Zero-point energy of ⁹Be⁸⁰Se from local energies

The ¹Σ⁺ state of ⁹Be⁸⁰Se, not rotating, is modelled in cm⁻¹ on the whole line by

H = −4.683 d²/dx² + V, V = 35130y² + 400y³ + 400y⁴, y = 1 − e⁻ˣ < 1.

Here x = 1.5(r − 1.901) for a bond length r in Å, and the reduced mass 8.0989 u gives the kinetic coefficient K = 4.683. V was fitted to CCSD(T)/def2-TZVPP energies from 1.63 to 2.27 Å (rms error 1 cm⁻¹ about its unrounded minimum) and made to keep a single well outside that range; the rounded numbers define H.

Enclose the lowest eigenvalue E₀, and test the spectroscopic formulas for ⁹Be⁸⁰Se against it. All claims are about this model, not about experiment.

Bounds, including any figure marked "at least", are rounded outwards (lower ones down, upper ones up). Slacks and percentages come from the printed numbers.

Expanding, V = 35130(x² − 0.9886x³ + 0.5776x⁴ + …). Perturbation theory then gives levels Y₀₀ + ωₑ(v + ½) − ωₑxₑ(v + ½)², with ωₑ = 2√(4.683·35130) = 811.205991, ωₑxₑ = 4.524173 and Dunham's constant Y₀₀ = 0.013198.

A Morse curve D(y − η)² has levels (2v + 1)√(KD)(1 − η) − K(v + ½)². With D = 35036 and η = −5×10⁻⁵, V minus that curve is about −8.759×10⁻⁵ − 3.504y + 94y² + 400y³ + 400y⁴, which is at least −0.04 (lowest at y = 0.017). So

E₀ ≥ √(4.683·35036)·1.00005 − 4.683/4 − 0.04 ≥ 403.86.

For A = d/dx + W(y), H = K A†A + U with U = V − KW² + K(1 − y)dW/dy, so E₀ ≥ min U. A linear W repeats the Morse comparison. A term wy² in W would cancel the 400y³ at w ≈ 0.493, and keeps U bounded below for |w| < √(400/4.683) = 9.24. Take

W = −0.49431 + 86.615y + 0.493y²,
U ≈ 404.4738 + 0.001505y − 4.942y² + 0.06061y³ + 398.9y⁴.

U has minima 404.4583 at y = −0.079 and 404.4586 at y = 0.079, so E₀ ≥ 404.458. That removes 96% of the Morse bound's slack. It is still 0.027 under the best upper bound below, 404.484999. In an uncertified grid solution the discarded K⟨A†A⟩ accounts for under 10⁻⁵ cm⁻¹, and the rest is the mean of U above the bound.

From above, take φ = exp(−86.11x − 86.6e⁻ˣ). Integrating by parts, 173.2⟨yⁿ⁺¹⟩ = (0.98 − n)⟨yⁿ⟩ + n⟨yⁿ⁻¹⟩, so ⟨y⟩ = 0.005658, ⟨y²⟩ = 0.00577301868, ⟨y³⟩ = 3.1339×10⁻⁵ and ⟨y⁴⟩ = 9.9629×10⁻⁵. The kinetic energy is 4.683·86.11/2, and

E₀ ≤ ⟨H⟩ ≈ 201.626565 + 202.806146 + 0.012536 + 0.039852, at most 404.48510.

The local energy Hφ/φ ≈ 404.42 − 8.111y + 9.561y² + 400y³ + 400y⁴ has variance σ² = 0.20000. Also V ≥ 35000y², which puts E₁ above 1204. Temple's inequality, E₀ ≥ ⟨H⟩ − σ²/(E₁ − ⟨H⟩), then lowers ⟨H⟩ by 0.20000/(1204 − 404.48510) ≈ 0.000250, to E₀ ≥ 404.48484.

Now multiply φ by a polynomial F(y). Any positive ψ gives Barta's bound E₀ ≥ min Hψ/ψ, which is the factorization with W = −ψ′/ψ; a linear program chooses F for it. Temple's bound uses the F of lowest energy (Ritz's). Each slack is the distance below 404.484999, relative to the anharmonic shift |E₀ − ωₑ/2| = 1.12.

degree ≤ | Barta | slack | Temple | slack | Ritz (upper) | time
0 | 373.4 | 2780% | 404.48484 | 0.014% | 404.48510 | 300 ms
2 | 404.02 | 42% | 404.48484 | 0.014% | 404.485078 | 400 ms
4 | 404.430 | 4.9% | 404.484997 | 0.00018% | 404.484999 | 500 ms
6 | 404.48416 | 0.075% | 404.484998 | 8.9×10⁻⁵% | 404.484999 | 700 ms
8 | 404.484988 | 0.00098% | 404.484998 | 8.9×10⁻⁵% | 404.484999 | 1.2 s

Barta's certificate for degree ≤ 6 is F = 1 + 0.0043744y − 0.006445y² − 0.1669y³ − 0.25y⁴ − 0.191y⁵. Its local energy dips to 404.484192 at y = −0.146, 404.484166 at y = −0.009 and 404.484188 at y = 0.121, while φ has an rms width of 0.076 in y. Sturm's theorem shows that neither F nor (H − 404.48416)(Fφ)/φ has a root with y ≤ 1.

Barta's bound passes Temple's for φ alone at degree 8. For ⁹Be⁸⁰Se the best enclosure is 404.484998 ≤ E₀ ≤ 404.484999 cm⁻¹. Hence ωₑ/2 = 405.60 is too high by at least 1.1, ωₑ/2 − ωₑxₑ/4 = 404.4720 is too low by at least 0.012 and ωₑ/2 − ωₑxₑ/4 + Y₀₀ = 404.485150 is too high by at least 0.00015.

Gaps and ratios use the printed bounds unless stated. Intermediate decimals and uncertified values are each rounded from full precision. The final lower bound is the table's at degree 6, and the worked certificates are lower rungs.